Two spinless fermions in a quartic double well, in one dimension

Two spinless fermions (ħ = m = 1) move in the continuum on the whole line, in the potential v(x) = 0.25x⁴ − x² + 0.5x. They have the Gaussian repulsion w(r) = 4 exp(−r²). E is the lowest level, and E′ the second level.

Bounds, including those on orbital energies and Onsager's cost, are rounded outwards (lower ones down, upper ones up). Gaps come from the printed numbers.

Cutting the line at ±4 with Neumann conditions can only lower E, and v ≥ 46.000 outside. With one or two particles out there, their repulsion dropped and the rest bounded as below, the energy is at least −0.737 + 46.000 = 45.263 or 2 × 46.000 = 92.000. So a lower bound for |x| < 4 holds on the whole line, up to 45.263.

Inside the cuts, orbitals 1 to 5 have energies of at least −0.737, 0.311, 1.182, 2.463, 3.933. Dropping w gives E ≥ −0.737 + 0.311 = −0.426.

Onsager: w is positive definite, so the two particles with countercharges 0.8 and 0.7 at −1.5 and 1 have energy ≥ 0, self-terms included. In place of their repulsion, v gains 0.8w(|x + 1.5|) + 0.7w(|x − 1|), at a cost of ½(2 + 0.8² + 0.7²)w(0) + 0.56w(2.5) ≤ 6.265. The new levels inside the cuts give E ≥ 1.618 + 2.554 − 6.265 = −2.093, worse than dropping w.

A preliminary trial state gives E ≤ −0.16. Bazley's inequality w ≥ P[P(w + c)⁻¹P]⁻¹P − c holds for any projection P and shift c > 0. If P keeps the orbital products with energy under the cutoff −0.16 + c, all others stay at or above −0.16, and a finite matrix gives the bound. For the orbitals (1,2) alone, ⟨w⟩ ≈ 0.750 − 0.316 ≈ 0.434 would become 1/0.5655 − 1.5 ≈ 0.268 at c = 1.5. The cutoff 1.34 keeps (1,2) and (1,3), where 1/(w + 1.5) ≈ [[0.566, −0.080], [−0.080, 0.489]]. From unrounded entries and orbital energies, H becomes [[−0.1147, 0.2976], [0.2976, 1.0405]], which gives −0.187. The final trial state's main configurations in the first eight orbitals have these uncertified weights.
orbitals | energy | in that matrix's lowest state | in the final trial state
(1,2) | −0.737 + 0.311 = −0.426 | 0.9445 | 0.9177
(1,3) | −0.737 + 1.182 = 0.445 | 0.0555 | 0.0636
(2,3) | 0.311 + 1.182 = 1.493 | left out | 0.0135
(3,4) | 1.182 + 2.463 = 3.645 | left out | 0.0020
(1,4) | −0.737 + 2.463 = 1.726 | left out | 0.0016
(2,4) | 0.311 + 2.463 = 2.774 | left out | 0.0008
(1,5) | −0.737 + 3.933 = 3.196 | left out | 0.0003
all others | – | under 0.0005 | 0.0005

Rayleigh–Ritz with walls at ±4 gives upper bounds, and gaps are relative to w's effect, 0.259.
c | cutoff | Neumann states | lower | upper | gap | time
1.5 | 1.34 | 2 | −0.187 | −0.105 | 32% | 50 ms
5 | 4.84 | 8 | −0.1673 | −0.1645 | 1.1% | 60 ms
15 | 14.84 | 33 | −0.166662 | −0.166648 | 0.0054% | 70 ms
So −0.166662 ≤ E ≤ −0.166648. The trial state has ⟨w⟩ ≈ 0.159 and largest natural occupations 0.997, 0.997, 0.003, 0.003.

The same method encloses the other states.
state | bound without w (inside the cuts) | main orbitals and weight | lower | upper | minus E
second level | 0.445 | (1,3), 81% | 1.1249920 | 1.1249958 | [1.2916400, 1.2916578]
third level | 1.493 | (2,3), 91% | 1.9871911 | 1.9871947 | [2.1538391, 2.1538567]

Other repulsions give:
w | E | E′ − E
0.4 exp(−r²) | [−0.38463, −0.38462] | [0.91610, 0.91612]
exp(−r²) | [−0.33282, −0.33280] | [0.98639, 0.98642]
2 exp(−r²) | [−0.26408, −0.26407] | [1.10073, 1.10076]
6 exp(−r²) | [−0.09839, −0.09838] | [1.42802, 1.42804]